A sum of squares for spinless fermions on the complete bipartite graph of 2 + 4 sites

The c are fermion operators, and n = c†c. There are N particles. Enclose the lowest eigenvalue E₀ of
  H = 2n₁n₃ − n₁n₄ − n₁n₅ − n₁n₆ + 2n₂n₃ − n₂n₄ − n₂n₅ − n₂n₆ − (c†₁c₃ + c†₁c₄ + c†₁c₅ + c†₁c₆ + c†₂c₃ + c†₂c₄ + c†₂c₅ + c†₂c₆ + h.c.); N = 3

Bounds are rounded outwards (lower ones down, upper ones up). Unless stated otherwise, percentages come from the rounded numbers as printed.

The aim is to write the energy as a constant plus squares A†A, whose means cannot be negative. H is unchanged by complex conjugation and the site permutations (4 5 6), (1 2) and (4 5). Average the ground state over the group that these generate, and write ≃ between operators that then have equal means. Then H ≃ −4c†₁c₃ − 12c†₁c₄ + 4n₁n₃ − 6n₁n₄. Take
  A₁ = 4c₁ + 5c₂ − 5c₃ − 4c₄ − 3c₅ − 4c₆ + 5n₂c₃
    A₁†A₁ = 16n₁ + 25n₂ + 25n₃ + 16n₄ + 9n₅ + 16n₆ − 25n₂n₃ + (20c†₁c₂ − 20c†₁c₃ − 16c†₁c₄ − 12c†₁c₅ − 16c†₁c₆ − 25c†₂c₃ − 20c†₂c₄ − 15c†₂c₅ − 20c†₂c₆ + 20c†₃c₄ + 15c†₃c₅ + 20c†₃c₆ + 12c†₄c₅ + 16c†₄c₆ + 12c†₅c₆ + 20n₂c†₁c₃ − 20n₂c†₃c₄ − 15n₂c†₃c₅ − 20n₂c†₃c₆ + h.c.) ≃ 41n₁ + 25n₃ + 41n₄ + 40c†₁c₂ − 90c†₁c₃ − 198c†₁c₄ + 110c†₃c₄ + 80c†₄c₅ − 25n₁n₃ + 40n₁c†₂c₃ − 110n₁c†₃c₄
  A₂ = 6n₁c†₅ + 7n₅c†₁
    A₂†A₂ = 36n₁ + 49n₅ − 85n₁n₅ − (42c†₁c₅ + h.c.) ≃ 36n₁ + 49n₄ − 84c†₁c₄ − 85n₁n₄
  A₃ = 5c†₁ + 6c†₂ + 5c†₃ + 4c†₄ + 4c†₅ + 3c†₆ − 5n₁c†₃ − 2n₃c†₁
    A₃†A₃ = 127 − 50n₁ − 36n₂ − 41n₃ − 16n₄ − 16n₅ − 9n₆ + 41n₁n₃ − (30c†₁c₂ + 20c†₁c₄ + 20c†₁c₅ + 15c†₁c₆ + 30c†₂c₃ + 24c†₂c₄ + 24c†₂c₅ + 18c†₂c₆ + 20c†₃c₄ + 20c†₃c₅ + 15c†₃c₆ + 16c†₄c₅ + 12c†₄c₆ + 12c†₅c₆ − 30n₁c†₂c₃ − 20n₁c†₃c₄ − 20n₁c†₃c₅ − 15n₁c†₃c₆ − 12n₃c†₁c₂ − 8n₃c†₁c₄ − 8n₃c†₁c₅ − 6n₃c†₁c₆ + h.c.) ≃ 127 − 86n₁ − 41n₃ − 41n₄ − 60c†₁c₂ − 60c†₁c₃ − 242c†₁c₄ − 110c†₃c₄ − 80c†₄c₅ + 41n₁n₃ + 60n₁c†₂c₃ + 110n₁c†₃c₄ + 24n₃c†₁c₂ + 44n₃c†₁c₄
  A₄ = 10n₃ − c†₂c₄ − 5c†₃c₁ − 2c†₃c₂ + 10n₂n₃
    A₄†A₄ = 25n₁ + 4n₂ + 100n₃ + n₄ − 25n₁n₃ + 296n₂n₃ − n₂n₄ + (10c†₁c₂ − 50c†₁c₃ − 20c†₂c₃ − 50n₂c†₁c₃ − 10n₃c†₁c₂ − 20n₃c†₂c₄ + 5c†₁c†₂c₄c₃ + h.c.) ≃ 29n₁ + 100n₃ + n₄ + 20c†₁c₂ − 140c†₁c₃ + 271n₁n₃ − n₁n₄ − 100n₁c†₂c₃ − 20n₃c†₁c₂ − 40n₃c†₁c₄
  (Σn − 3) ≃ −3 + 2n₁ + n₃ + 3n₄, whose mean is 0
Let W = A₁†A₁ + 5A₂†A₂ + A₃†A₃ + A₄†A₄ − 82(Σn − 3), and compare it with the energy term by term:
operator | coefficient in W | in 72H
c†₁c₃ | −90 − 60 − 140 = −290 | −288
c†₁c₄ | −198 + 5·(−84) − 242 = −860 | −864
n₁n₃ | −25 + 41 + 271 = 287 | 288
n₁n₄ | 5·(−85) − 1 = −426 | −432
n₁ | 41 + 5·36 − 86 + 29 − 82·2 = 0 | 0
c†₁c₂ | 40 − 60 + 20 = 0 | 0
n₁c†₂c₃ | 40 + 60 − 100 = 0 | 0
n₄ | 41 + 5·49 − 41 + 1 − 82·3 = 0 | 0
c†₄c₅ | 80 − 80 = 0 | 0
c†₃c₄ | 110 − 110 = 0 | 0
n₁c†₃c₄ | −110 + 110 = 0 | 0
n₃ | 25 − 41 + 100 − 82 = 2 | 0
n₃c†₁c₂ | 24 − 20 = 4 | 0
n₃c†₁c₄ | 44 − 40 = 4 | 0
1 | 127 − 82·(−3) = 373 | 0
So 72H ≃ W − 373 − 2n₃ + 2c†₁c₃ − 4c†₁c₄ + n₁n₃ − 6n₁n₄ − 4n₃c†₁c₂ − 4n₃c†₁c₄. As ⟨W⟩ ≥ 0 and products of n's have means in [0, 1] and the other terms in [−½, ½], E₀ ≥ (−373 − 2 − 1 − 2 − 6 − 2 − 2)/72 = −97/18 ≥ −5.3889.

For an upper bound, fill the orthogonal orbitals (3, 3, 1, 3, 2, 2), (−1, 1, 0, 0, 0, 0) and (0, 0, 0, 2, −2, −1). Then γᵢⱼ = ⟨c†ᵢcⱼ⟩ is the sum of vᵢvⱼ/|v|² over the orbitals v, so γ₁₁ = γ₂₂ = 3/4, γ₃₃ = 1/36, γ₄₄ = 25/36, γ₅₅ = 5/9, γ₆₆ = 2/9, γ₁₃ = γ₂₃ = 1/12, γ₁₄ = γ₂₄ = 1/4, γ₁₅ = γ₁₆ = γ₂₅ = γ₂₆ = 1/6. By Wick's theorem, ⟨nᵢnⱼ⟩ = γᵢᵢγⱼⱼ − γᵢⱼ², so ⟨n₁n₃⟩ = ⟨n₂n₃⟩ = 1/72, ⟨n₁n₄⟩ = ⟨n₂n₄⟩ = 11/24, ⟨n₁n₅⟩ = ⟨n₂n₅⟩ = 7/18, ⟨n₁n₆⟩ = ⟨n₂n₆⟩ = 5/36. This gives −4·(1/12) − 4·(1/4) − 8·(1/6) = −8/3 from the hopping and 4·(1/72) − 2·(11/24) − 2·(7/18) − 2·(5/36) = −23/12 from the interaction. So ⟨H⟩ = −55/12 ≤ −4.5833.

Hence −5.3889 ≤ E₀ ≤ −4.5833, a gap of 30% of the energy that the trial state gains by hopping (2.667). Numerically (uncertified) E₀ ≈ −4.6334, so the lower bound has 94% of the slack. Of the unrounded lower bound's slack in the ground state, in shares rounded to add up, the squares in turn hold 1%, 61%, 9%, 6%, and the leftover terms 23%.